Lattice gas on a chain with the infinite-range repulsion 256(3/4)ʳ, altered at short range

Each site of an infinite chain holds at most one classical particle, and every pair at distance r costs V(r) = 256(3/4)ʳ, except that V(2) = 81 and V(3) = 81. Bound the least energy per site, E₀, over all configurations of density θ = 1/4, 3/5, 7/11 or 5/7.

Bounds, including those on the terms of a sum, are rounded outwards (lower ones down, upper ones up). Gaps come from the printed bounds.

Number the particles along the chain. The distance from one to its k-th successor is an integer with mean k/θ. If a potential U is convex, Jensen's inequality says that it costs least when that distance takes only the two nearest integers. Summing over k gives Hubbard's lower bound.

Here V = 192, 81, 81, 81, 243/4, 729/16, … is not convex, as its second difference is −81/4 at r = 4. The greatest convex U below V differs from it in U(3) = 71.634375, U(4) = 62.26875, U(5) = 52.903125 and U(6) = 43.5375.

Another bound treats distances below R exactly, by a linear program over the frequencies of R-site windows. The positive tail can be dropped, or kept as a convex potential by extending it linearly inwards. For R = 4 the extension is 567/4, 243/2 and 405/4 at r = 1, 2 and 3, which leaves 201/4, −81/2 and −81/4 for the windows. Hubbard's bound on the convex part is then added to theirs.

At θ = 1/4, k = 1 costs at least U(4) ≥ 62.2687 per particle. Each further step in k adds 4 to the distances, and all those terms add at least 37.4914. The sum, times θ, gives E₀ ≥ 24.940. The most even pattern, 1000 repeated, has E ≤ 29.623. Repeating 10100000 does better, with E ≤ 25.577. So Hubbard's bound leaves a gap of 2.5% of that energy. The table gives the lower bounds from windows, with their gaps.

R | tail dropped | tail kept
4 | 0 (100%) | 19.497 (24%)
6 | 10.125 (60%) | 25.193 (1.5%)
8 | 15.820 (38%) | 25.193 (1.5%)
10 | 22.227 (13%) | 25.193 (1.5%)

So 25.193 ≤ E₀ ≤ 25.577.

At θ = 3/5, k = 1 to 3 cost at least (U(1) + 2U(2))/3 = 118, (2U(3) + U(4))/3 ≥ 68.51 and U(5) ≥ 52.90 per particle. Each further 3 in k adds 5 to the distances, and all those terms add at least 98.81. The sum, times θ, gives E₀ ≥ 202.93. The most even pattern, 11010 repeated, has E ≤ 215.55. No period of up to 18 sites does better. So Hubbard's bound leaves a gap of 5.9%.

R | tail dropped | tail kept
4 | 95.10 (56%) | 211.49 (1.9%)
6 | 147.75 (31%) | 215.54 (0.0046%)
8 | 176.85 (18%) | 215.54 (0.0046%)
10 | 192.72 (11%) | 215.54 (0.0046%)

So 215.54 ≤ E₀ ≤ 215.55, which meet to within rounding.

At θ = 7/11, k = 1 to 7 cost at least (3U(1) + 4U(2))/7 ≥ 128.571, (6U(3) + U(4))/7 ≥ 70.296, (2U(4) + 5U(5))/7 ≥ 55.579, (5U(6) + 2U(7))/7 ≥ 40.861, (U(7) + 6U(8))/7 ≥ 26.849, (4U(9) + 3U(10))/7 ≥ 17.162 and U(11) ≥ 10.812 per particle. Each further 7 in k adds 11 to the distances, and all those terms add at least 19.067. The sum, times θ, gives E₀ ≥ 234.94. The most even pattern, 11011011010 repeated, has E ≤ 249.65. No period of up to 18 sites does better. So Hubbard's bound leaves a gap of 5.9%.

R | tail dropped | tail kept
4 | 114.95 (54%) | 244.12 (2.2%)
6 | 172.02 (31%) | 249.03 (0.25%)
8 | 204.81 (18%) | 249.36 (0.12%)
10 | 225.23 (9.8%) | 249.38 (0.11%)

So 249.38 ≤ E₀ ≤ 249.65.

At θ = 5/7, k = 1 to 5 cost at least (3U(1) + 2U(2))/5 = 147.6, (U(2) + 4U(3))/5 ≥ 73.507, (4U(4) + U(5))/5 ≥ 60.395, (2U(5) + 3U(6))/5 ≥ 47.283 and U(7) ≥ 34.171 per particle. Each further 5 in k adds 7 to the distances, and all those terms add at least 69.437. The sum, times θ, gives E₀ ≥ 308.85. The most even pattern, 1110110 repeated, has E ≤ 329.15. Repeating 1111010 does better, with E ≤ 326.60. So Hubbard's bound leaves a gap of 5.4%.

R | tail dropped | tail kept
4 | 157.50 (52%) | 320.46 (1.9%)
6 | 229.82 (30%) | 326.12 (0.15%)
8 | 271.76 (17%) | 326.24 (0.11%)
10 | 296.48 (9.2%) | 326.41 (0.058%)

So 326.41 ≤ E₀ ≤ 326.60.

The linear programs took 0.7 s.